Anticommuting sets for the transverse-field Ising model on a graph of six sites and six bonds

Each site has a spin ½ with Pauli matrices X, Y, Z, and a string is a product of these. Enclose the lowest eigenvalue E₀ of
  (a) H = −3Z₁Z₂ − 3Z₁Z₃ − 3Z₂Z₄ − 3Z₃Z₅ − 3Z₄Z₅ − Z₄Z₆ − 5X₁ − X₂ − 5X₃ − X₄ − X₅ − X₆
  (b) H = Z₁Z₂ + 3Z₁Z₃ + 2Z₂Z₄ + Z₃Z₅ + 2Z₄Z₅ + Z₄Z₆ − X₁ − X₂ − X₃ − 2X₄ − X₅ − 2X₆

Bounds are rounded outwards (lower ones down, upper ones up). Percentages come from the rounded numbers as printed.

(a) Giving each term its own lowest eigenvalue, E₀ ≥ −30. These terms anticommute:
  Z₁Z₂ with X₁, X₂
  Z₁Z₃ with X₁, X₃
  Z₂Z₄ with X₂, X₄
  Z₃Z₅ with X₃, X₅
  Z₄Z₅ with X₄, X₅
  Z₄Z₆ with X₄, X₆
A sum Σ aP of mutually anticommuting strings squares to Σ a², so it is at least −√(Σ a²). Splitting the terms into such groups,
  −5X₁ − 3Z₁Z₂ ≥ −√(25 + 9) = −√34
  −X₂ − 3Z₂Z₄ ≥ −√(1 + 9) = −√10
  −5X₃ − 3Z₁Z₃ ≥ −√(25 + 9) = −√34
  −X₄ − 3Z₄Z₅ ≥ −√(1 + 9) = −√10
  −X₅ − 3Z₃Z₅ ≥ −√(1 + 9) = −√10
  −X₆ − Z₄Z₆ ≥ −√(1 + 1) = −√2
and E₀ ≥ −√2 − 3√10 − 2√34 ≥ −22.5630.

Putting a = ⟨P⟩ gives Σ⟨P⟩² ≤ 1 on any such set. These inequalities can be added with weights, even where the sets overlap. The weighted sets
  4 × {Z₁Z₂, X₁}
  2 × {Z₁Z₃, X₁}
  2 × {Z₁Z₃, X₃}
  2 × {Z₂Z₄, X₂}
  1 × {Z₂Z₄, X₄}
  4 × {Z₃Z₅, X₃}
  1 × {Z₄Z₅, X₄}
  2 × {Z₄Z₅, X₅}
  1 × {Z₄Z₆, X₆}
add up to 4⟨Z₁Z₂⟩² + 4⟨Z₁Z₃⟩² + 3⟨Z₂Z₄⟩² + 4⟨Z₃Z₅⟩² + 3⟨Z₄Z₅⟩² + ⟨Z₄Z₆⟩² + 6⟨X₁⟩² + 2⟨X₂⟩² + 6⟨X₃⟩² + 2⟨X₄⟩² + 2⟨X₅⟩² + ⟨X₆⟩² ≤ 19. By Cauchy–Schwarz, with each squared coupling divided by its coefficient in that sum,
  ⟨H⟩² ≤ 19·(9/4 + 9/4 + 9/3 + 9/4 + 9/3 + 1 + 25/6 + 1/2 + 25/6 + 1/2 + 1/2 + 1) = 5605/12,
so E₀ ≥ −21.6122.

For an upper bound, take these blocks side by side (unnormalized, with Z = 1 on ↑):
  |↑↑⟩ + 2|↑↓⟩ + 2|↓↑⟩ + 5|↓↓⟩ on sites 1 and 3, with ⟨X₁⟩ = ⟨X₃⟩ = 12/17, ⟨Z₁⟩ = ⟨Z₃⟩ = −12/17, ⟨Z₁Z₃⟩ = 9/17
  |↑↓↓⟩ + |↓↑↓⟩ + |↓↓↑⟩ + 7|↓↓↓⟩ on sites 2, 4 and 5, with ⟨X₂⟩ = ⟨X₄⟩ = ⟨X₅⟩ = 7/26, ⟨Z₂⟩ = ⟨Z₄⟩ = ⟨Z₅⟩ = −25/26, ⟨Z₂Z₄⟩ = ⟨Z₄Z₅⟩ = 12/13
  |↑⟩ + 2|↓⟩ on site 6, with ⟨X₆⟩ = 4/5, ⟨Z₆⟩ = −3/5
A term's mean is the product of its parts' means in the blocks. This gives ⟨H⟩ = −3·(−12/17)·(−25/26) − 3·(9/17) − 3·(12/13) − 3·(−12/17)·(−25/26) − 3·(12/13) − (−25/26)·(−3/5) − 5·(12/17) − 7/26 − 5·(12/17) − 7/26 − 7/26 − 4/5 ≤ −20.4425.

Hence −21.6122 ≤ E₀ ≤ −20.4425, a gap of 5.7% of the trial energy's depth below the spectrum's mean (at 0). Numerically (uncertified) E₀ ≈ −20.6671, so the lower bound has 81% of the slack. In the numerical ground state the sets have Σ⟨P⟩² ≈ 0.97, 0.81, 0.81, 0.97, 0.94, 0.97, 0.94, 0.97, 0.99. Equality in the bound would need, among other things, ⟨Z₁Z₃⟩ ≈ 0.66, ⟨X₄⟩ ≈ 0.44 and ⟨Z₄Z₆⟩ ≈ 0.88, where that state has 0.54, 0.19 and 0.68.

(b) Term by term, E₀ ≥ −18. Grouping the terms,
  −X₁ + Z₁Z₂ ≥ −√(1 + 1) = −√2
  −X₂ + 2Z₂Z₄ ≥ −√(1 + 4) = −√5
  −X₃ + 3Z₁Z₃ ≥ −√(1 + 9) = −√10
  −2X₄ + 2Z₄Z₅ ≥ −√(4 + 4) = −2√2
  −X₅ + Z₃Z₅ ≥ −√(1 + 1) = −√2
  −2X₆ + Z₄Z₆ ≥ −√(4 + 1) = −√5
and E₀ ≥ −4√2 − 2√5 − √10 ≥ −13.2913.

The weighted sets
  2 × {Z₁Z₂, X₂}
  3 × {Z₁Z₃, X₁}
  3 × {Z₁Z₃, X₃}
  1 × {Z₂Z₄, X₂}
  3 × {Z₂Z₄, X₄}
  2 × {Z₃Z₅, X₅}
  3 × {Z₄Z₅, X₄}
  1 × {Z₄Z₅, X₅}
  4 × {Z₄Z₆, X₆}
add up to 2⟨Z₁Z₂⟩² + 6⟨Z₁Z₃⟩² + 4⟨Z₂Z₄⟩² + 2⟨Z₃Z₅⟩² + 4⟨Z₄Z₅⟩² + 4⟨Z₄Z₆⟩² + 3⟨X₁⟩² + 3⟨X₂⟩² + 3⟨X₃⟩² + 6⟨X₄⟩² + 3⟨X₅⟩² + 4⟨X₆⟩² ≤ 22. By Cauchy–Schwarz,
  ⟨H⟩² ≤ 22·(1/2 + 9/6 + 4/4 + 1/2 + 4/4 + 1/4 + 1/3 + 1/3 + 1/3 + 4/6 + 1/3 + 4/4) = 341/2,
so E₀ ≥ −√682/2 ≥ −13.0576.

For an upper bound, start from the state with X₁ = X₂ = X₃ = X₄ = X₅ = X₆ = 1. With c = cos θ and s = sin θ, U = exp(iθG/2) has U†PU = cP + i·sPG if P anticommutes with G. Apply U in turn for
  G = Y₁Z₃, c₁ = 3/5, s₁ = −4/5
  G = Y₂Z₄, c₂ = 4/5, s₂ = −3/5
  G = Z₄Y₅, c₃ = 4/5, s₃ = −3/5
  G = Z₄Y₆, c₄ = 24/25, s₄ = −7/25
Only products of the fixed strings have nonzero means in the starting state, so ⟨Z₁Z₂⟩ = ⟨Z₃Z₅⟩ = 0, ⟨Z₁Z₃⟩ = s₁ = −4/5, ⟨Z₂Z₄⟩ = s₂ = −3/5, ⟨Z₄Z₅⟩ = s₃ = −3/5, ⟨Z₄Z₆⟩ = s₄ = −7/25, ⟨X₁⟩ = ⟨X₃⟩ = c₁ = 3/5, ⟨X₂⟩ = c₂ = 4/5, ⟨X₄⟩ = c₂c₃c₄ = 384/625, ⟨X₅⟩ = c₃ = 4/5, ⟨X₆⟩ = c₄ = 24/25. This gives ⟨H⟩ = 3·(−4/5) + 2·(−3/5) + 2·(−3/5) − 7/25 − 3/5 − 4/5 − 3/5 − 2·(384/625) − 4/5 − 2·(24/25) = −11.0288.

Hence −13.0576 ≤ E₀ ≤ −11.0288, a gap of 18% of the trial energy's depth below the spectrum's mean (at 0). Numerically E₀ ≈ −11.3852, so the lower bound has 82% of the slack. In the ground state the sets have Σ⟨P⟩² ≈ 0.62, 0.97, 0.97, 0.88, 0.78, 0.62, 0.78, 0.88, 0.99. Equality in the bound would need, among other things, ⟨Z₁Z₂⟩ ≈ −0.84, ⟨Z₃Z₅⟩ ≈ −0.84 and ⟨Z₂Z₄⟩ ≈ −0.84, where that state has −0.26, −0.26 and −0.57.